A waveguide of width 4 with one bulge

x | 0 | 2 | 5 | 8 | 12 | 16 | 22
ceiling | 4 | 0 | 2 | 4 | 4 | 3 | 3
floor | 0 | −2 | −1 | −2 | −1 | 0 | −1

Two hard walls run straight between these heights, and level beyond them. Bound the eigenvalues λₙ of −∇² below the continuum.

Bounds are rounded outwards (lower ones down, upper ones up). Gaps and percentages come from the printed numbers.

The continuum's edge is π²/16 = 0.6168503. A cross-section of width w costs at least V = π²/w², so the lowest level of −f″ + Vf is a lower bound. Trial states f(x) times the local transverse ground state instead see W = V + (π²(a² + ab + b²)/3 + (a − b)²/4)/w², where a and b are the floor's and ceiling's slopes. So every level of −f″ + Wf is an upper bound (Born–Huang).

x | w | a, b | Ww²
0 to 2 | 4 to 2 | −1, −2 | 10π²/3 + 1/4 = 33.15
2 to 5 | 2 to 3 | 1/3, 2/3 | 34π²/27 + 1/36 = 12.46
5 to 8 | 3 to 6 | −1/3, 2/3 | 10π²/9 + 1/4 = 11.22
8 to 12 | 6 to 5 | 1/4, 0 | 49π²/48 + 1/64 = 10.09
12 to 16 | 5 to 3 | 1/4, −1/4 | 49π²/48 + 1/16 = 10.14
16 to 22 | 3 to 4 | −1/6, 0 | 109π²/108 + 1/144 = 9.968

At the energy edge − κ², the solution that decays on the left starts with f′/f = κ. By Sturm, a level lies lower exactly if f has a node or ends with f′/f < −κ. In unit steps, integrate with each step's least V at κ = 0.47, and with its largest W at κ = 0.35. The integration carries unrounded values.

to x | w there | least V | f′/f | largest W | f′/f
1 | 3 | 0.617 | 0.470 | 3.683 | 1.719
2 | 2 | 1.097 | 0.753 | 8.287 | 2.787
3 | 7/3 | 1.813 | 1.142 | 3.114 | 1.653
4 | 8/3 | 1.388 | 1.015 | 2.288 | 1.359
5 | 3 | 1.097 | 0.868 | 1.752 | 1.144
6 | 4 | 0.617 | 0.594 | 1.246 | 0.910
7 | 5 | 0.395 | 0.372 | 0.701 | 0.596
8 | 6 | 0.274 | 0.176 | 0.449 | 0.342
9 | 23/4 | 0.274 | 0.042 | 0.305 | 0.103
10 | 11/2 | 0.299 | −0.057 | 0.334 | −0.061
11 | 21/4 | 0.326 | −0.136 | 0.366 | −0.208
12 | 5 | 0.358 | −0.202 | 0.404 | −0.384
13 | 9/2 | 0.395 | −0.255 | 0.501 | −0.612
14 | 4 | 0.487 | −0.220 | 0.634 | −1.152
15 | 7/2 | 0.617 | −0.018 | 0.828 | node
16 | 3 | 0.806 | 0.349 | 1.126 | –
17 | 19/6 | 0.984 | 0.652 | 1.108 | –
18 | 10/3 | 0.888 | 0.689 | 0.994 | –
19 | 7/2 | 0.806 | 0.653 | 0.897 | –
20 | 11/3 | 0.734 | 0.603 | 0.814 | –
21 | 23/6 | 0.672 | 0.551 | 0.741 | –
22 | 4 | 0.617 | 0.500 | 0.678 | –

The first ends above −0.47 with no node, so no level is below 0.3959. The second has a node, so λ₁ ≤ 0.4944. These and finer steps give these levels, where with V only the first is a bound:

step | levels with V | with W
1 | 0.4047 | 0.4887
1/4 | 0.4258 | 0.4593
1/32 | 0.4328 | 0.4518

Cutting off a lead 1.5 widths down with a Robin wall of coefficient κ leaves a tail that costs at least its threshold minus κ². So λₙ is at least the smaller of that and the cut region's n-th level, which finite elements bound by Lehmann–Goerisch. The same functions, with tails that decay at the rate κ, give upper bounds. Binding is the edge minus the upper bound.

n | κ | lower | upper | binding/edge | gap/binding
1 | 0.4103 | 0.448443 | 0.448444 | 27.3% | 0.00059%

Neumann cuts at x = 0 and 22 leave level 2 at or above 0.7333, so exactly one level lies below the edge. Of the binding energy of λ₁, in steps of 1/32, V gives 109%, and W gives 98%.